An off-centre donor in a flat parabolic dot and a perpendicular magnetic field

The confinement has ω_x = 2 and ω_y = 2, and B = 4 lies along z. In effective atomic units and without spin, H = ½(p + A)² + 2(x − 2)² + 2y² − 1/r, with A = (−2y, 2x). Enclose E, the lowest level, in the 2D continuum.

Bounds, including intermediate ones, are rounded outwards (lower ones down, upper ones up). Gaps and percentages come from the printed numbers.

Expanded, H = H₀ − 1/r with H₀ = ½p² + 4r² − 8x + 2L_z + 8. Its normal modes have Ω⁴ − 24Ω² + 16 = 0, or Ω = 0.8284 and 4.828. So its spectrum starts at E₀ ≈ 2.828.

By the diamagnetic inequality, 0.41(p + A)² − 1/r ≥ −2/0.82. The rest of H is at least 0.9217, so E ≥ −1.5174. Giving 0.12p² to the attraction puts its level n = 1/2 at −2/0.24. Then H₀ − 0.12p² has Ω⁴ − 20.16Ω² + 4.3264 = 0, or Ω = 0.46577 and 4.4658; and a classical minimum of −48/13, so it's at least −1.2266. Together, E ≥ −9.5600. From above, the trial function e^(−λr) with n, m = 1/2, 0 has ⟨H⟩ = 0.5λ² − 2λ + 8 + 6/λ², and λ = 2.6 gives E ≤ 7.0676.

To prove E ≥ ε, show that H − ε has no negative eigenvalue. For a share t of the kinetic energy, write H − ε = [t(p² + λ²)/2 − 1/r] + W. The bracket is diagonal in the Sturmians, which are Coulomb functions with the common exponent λ and ⟨1/r⟩ = 1. Its entries are tλn − 1, with n = radial nodes + |m| + ½, so only the first few are negative. If W ≥ 0, then W ≥ WP(PWP)⁻¹PW for any projector P (Aronszajn), and with P on a few Sturmians that leaves a finite matrix. For one function φ, with w = ⟨s, Wφ⟩ on each Sturmian s, the determinant changes sign, so that one negative eigenvalue is lifted, if ⟨φ, Wφ⟩ + Σw²/(tλn − 1) < 0. Sturmians left out of a table have w = 0.

Take t = 0.14, λ = 5 and ε = −0.7. Then H₀ − 0.07p² has Ω⁴ − 21.76Ω² + 8.2944 = 0, or Ω = 0.6230 and 4.623; and a classical minimum of −14/9, so it's at least 1.0674. That is at least ε + tλ²/2 = 1.05, so W ≥ 0. For the single Sturmian φ with n, m = 1/2, 0, which L_z annihilates,
  Wφ = [2.15/r − 3.8 + 4r² − 8x]φ.
The table has each operator's element between s and φ at λ = 1. By scaling, w is their sum with the weights −3.8/5 = −0.76, 4/5³ = 0.032 and −8/5² = −0.32, plus 2.15 for s = φ.
s (n, m) | overlap | r² | x | w | tλn − 1 | w²/(tλn − 1)
1/2, 0 | 1/2 | 3/4 | 0 | 1.794 | −0.65 | −4.951
3/2, 0 | −1/2 | −9/4 | 0 | 0.3080 | 0.05 | 1.897
3/2, 1 | 0 | 0 | 3√2/8 | −0.1697 | 0.05 | 0.5760
3/2, −1 | 0 | 0 | 3√2/8 | −0.1697 | 0.05 | 0.5760
5/2, 0 | 0 | 9/4 | 0 | 0.07200 | 0.75 | 0.0069
5/2, 1 | 0 | 0 | −√6/8 | 0.09798 | 0.75 | 0.013
5/2, −1 | 0 | 0 | −√6/8 | 0.09798 | 0.75 | 0.013
7/2, 0 | 0 | −3/4 | 0 | −0.02400 | 1.45 | 4.0e-4
The last column and ⟨φ, Wφ⟩ = 1.794 add up to −0.075 < 0. That lifts the bracket's only negative entry, so E ≥ −0.7.

Now P takes all Sturmians with n ≤ N. The upper bound is Rayleigh–Ritz's in the same shells, with its own λ, and both are checked in interval arithmetic.
N | functions | λ | t | lower | upper | gap/binding | seconds, given λ
1/2 | 1 | 5 | 0.14 | −0.7 | 7.1 | 15 | 0.01
3/2 | 4 | 4.5 | 0.094 | 0.7 | 5.7 | 9.6 | 0.01
5/2 | 9 | 4.5 | 0.068 | 1.39 | 5.1 | 7.1 | 0.02
9/2 | 25 | 5 | 0.041 | 1.89 | 4.1 | 4.2 | 0.02
13/2 | 49 | 6 | 0.027 | 2.07 | 3.4 | 2.5 | 0.02
19/2 | 100 | 6 | 0.022 | 2.216 | 2.75 | 1.0 | 0.04
27/2 | 196 | 6 | 0.0194 | 2.286 | 2.395 | 0.21 | 0.2
39/2 | 400 | 8 | 0.01258 | 2.30437 | 2.3074 | 0.0058 | 1
51/2 | 676 | 8 | 0.01257 | 2.304936 | 2.305022 | 1.6e-4 | 5
With E₀ ≈ 2.8284271, the binding energy obeys 0.523405 ≤ E₀ − E ≤ 0.523492, and relative gaps use its lower end. The earlier lower bounds fall short of the best upper one by 730% (diamagnetic inequality), 2270% (shared kinetic energy) and 574% (one-function projection). For a host like InP (mass 0.08, permittivity 12.5) the energy unit is 13.9 meV, so this level lies about 7.28 meV below E₀ at 38.5 T.

Perturbation theory from −2 adds 9.5 at first order, and −159/64 (|m| = 0) and −5.25 (|m| = 1) at second order. Its total, −0.23, is below the best lower bound by 484% of the binding energy.

Keeping only the lowest angular momenta, at N = 27/2 and the same λ, with t searched afresh:
max abs(m) | its weight in ψ at N = 51/2 (uncertified) | lower | upper
0 | 0.0019 | −0.8 | 7.0
1 | 0.0079 | 0.8 | 5.6
2 | 0.0214 | 1.44 | 5.0
3 | 0.0454 | 1.76 | 4.4
4 | 0.0773 | 1.93 | 4.0

The best Ritz function's moments (uncertified), with the first trial's in brackets, are ⟨1/r⟩ ≈ 0.536 (5.20), ⟨x²⟩ ≈ 3.89 (0.111), ⟨y²⟩ ≈ 0.172 (0.111), ⟨x⟩ ≈ 1.93 (0) and ⟨L_z⟩ ≈ −7.41 (0).

Varying B:
B | E₀ | binding at least | at most
1.4 | 2.119 | 0.53081 | 0.53083
2.8 | 2.441 | 0.52655 | 0.52680
4 | 2.828 | 0.52340 | 0.52350